Delsarte–Yudin and Cohn–Woo three-point bounds for 31 particles on the sphere S⁷ with the long-range repulsion −r

N = 31 classical particles lie on the unit sphere in ℝ⁸, and r is the chord between two. The energy E sums −r over all 465 pairs, and E₀ is its minimum.

Bounds are rounded outwards (lower ones down, upper ones up). The percentages that pairs and triples leave or close come from the printed bounds.

With t = x·y = 1 − r²/2, a pair has f(t) = −(2 − 2t)^(1/2). The zonal polynomials of S⁷ are P₁ = t, P₂ = (8t² − 1)/7, P₃ = (10t³ − 3t)/7, P₄ = (40t⁴ − 20t² + 1)/21, … By the addition theorem, each structure factor S_k = 1 + (2/31) Σ_pairs P_k(t) is a sum of squares. For h = Σ c_k P_k,
E = 480.5 c₀ − 15.5 h(1) + Σ_pairs (f − h) + 15.5 Σ_(k≥1) c_k S_k,
so E₀ ≥ 480.5 c₀ − 15.5 h(1) if h ≤ f and c₁, c₂, … ≥ 0.

Where should h touch f? The uniform moments are ⟨t^j⟩ = 0, 1/8, 0, 3/80, … If S₁ to S_m vanished, a particle's 30 partners would have Σ t^j = 31⟨t^j⟩ − 1 = −1, 23/8, −1, 13/80, … up to j = m. Rule m, the Gauss or Radau quadrature for these sums, puts w partners at each root t of a polynomial. As f's derivatives are nonnegative, its Hermite interpolant there is an h ≤ f. Each has c_k ≥ 0, and proves E₀ ≥ 15.5 Σ w f. The last column is the rule's own 1 + Σ w P_(m+1)(t), which no real configuration can make negative. All entries are calculated from the unrounded t and w.
m | polynomial | t (w) | f(t) | lower bound | S_(m+1)
1 | 30t + 1 | −1/30 (30) | −1.438 | −668.48 | −3.2
2 | (t + 1)(232t − 15) | −1 (2.76), 0.065 (27.24) | −2.000, −1.368 | −663.06 | −2.5
3 | 176t² + 56t − 15 | −0.492 (9.33), 0.173 (20.67) | −1.727, −1.286 | −661.6951 | 0.76
At m = 4 the rule needs w = −1.9 at t = −1. Rule 3 has S₅ = 2.0, S₆ = 1.1, S₇ = 0.45, S₈ = 1.0, S₉ = 1.2, and nothing negative up to k = 16, so by duality those degrees add nothing.

For an explicit h of degree 3, round the nodes to −0.5, −0.5, 0.2, 0.2 (doubled where h is tangent). Calculated unrounded and shown to 7 decimals, f's divided differences are
order 0: −1.7320508, −1.7320508, −1.2649111, −1.2649111
order 1: 0.5773503, 0.6673425, 0.7905694
order 2: 0.1285603, 0.1760385
order 3: 0.0678259
h = −1.7320508 + 0.5773503(t + 0.5) + 0.1285603(t + 0.5)² + 0.0678259(t + 0.5)²(t − 0.2)
= −1.4146269 + 0.7093019t + 0.1828211t² + 0.0678259t³
= −1.3917743 + 0.7296497 P₁ + 0.1599684 P₂ + 0.0474781 P₃.
Here f − h = (t + 0.5)²(t − 0.2)² f⁽⁴⁾(ξ)/24 ≥ 0, h(1) = −0.454678 and E₀ ≥ −661.701.

Could real particles follow rule 3? Call its shells A, B. The polynomials ℓ_a = Σ ℓ_ak P_k that are 1 on shell a and 0 on the others are 0.2607 − 1.5039 P₁, 0.7393 + 1.5039 P₁. Sums of their products would be uniform averages, so a pair in shell c, at t, would carry 31 Σ ℓ_ak ℓ_bk P_k(t)/n_k − ℓ_a(1)δ_bc − ℓ_b(1)δ_ac triangles with the other sides a and b, where n_k = 1, 8 counts harmonics. The table uses the unrounded t and ℓ.
ab on c | Gram determinant | count
AA on A | 0.038 | 0.286
AB on A | 0.57 | 8.04
BB on A | 0.669 | 12.633
AA on B | 0.57 | 3.627
AB on B | 0.669 | 5.699
BB on B | 0.92 | 13.975
The counts aren't all integers. About one particle, each of its B partners would see others at azimuthal cosines −0.538 (×5.699), 0.148 (×13.975), so (from the unrounded values) their structure factors on S⁶ would start 0, 0, 0.24, 1.03, 1.85, 0.86.

For three distinct particles x, y, z let u = x·y, v = x·z, p = y·z − uv and q = (1 − u²)(1 − v²). The zonal polynomials of the azimuths about x become Q₀ = 1, Q₁ = p, Q₂ = (7p² − q)/6, Q₃ = (3p³ − pq)/2, Q₄ = (33p⁴ − 18p²q + q²)/16, Q₅ = (143p⁵ − 110p³q + 15pq²)/48, … Averaged over triples, M_k[i, j] = 29⟨u^i v^j Q_k⟩ + ⟨u^(i+j) (1 − u²)^k⟩ is positive semidefinite, by the same addition theorem, and the Gram determinant requires q ≥ p². A semidefinite program adds this up to total degree D, and interval arithmetic verifies its bound.
D | moments | nearest shells t (w) with w > 0.06, uncertified | lower bound | seconds
6 | 22 | −0.49 (9.3), 0.17 (20.7) | no gain | 0.1
8 | 40 | −0.49 (9.3), 0.17 (20.7) | no gain | 0.3
10 | 66 | −0.49 (9.3), 0.17 (20.7) | no gain | 0.7
12 | 101 | −0.49 (9.3), 0.17 (20.7) | no gain | 1.8

The best of 1000 numerical descents has, numerically, 8 kinds of site, with t from −0.663 to 0.325. Its verified energy gives −661.6951 ≤ E₀ ≤ −661.6371. Random positions average −646.04, so the correlation energy (the amount that the upper bound saves) is 15.60. Pairs alone leave 0.37% of the correlation energy. Triples close 0% of that at D = 6, 0% at D = 8, 0% at D = 10 and 0% at D = 12, leaving 0.37%.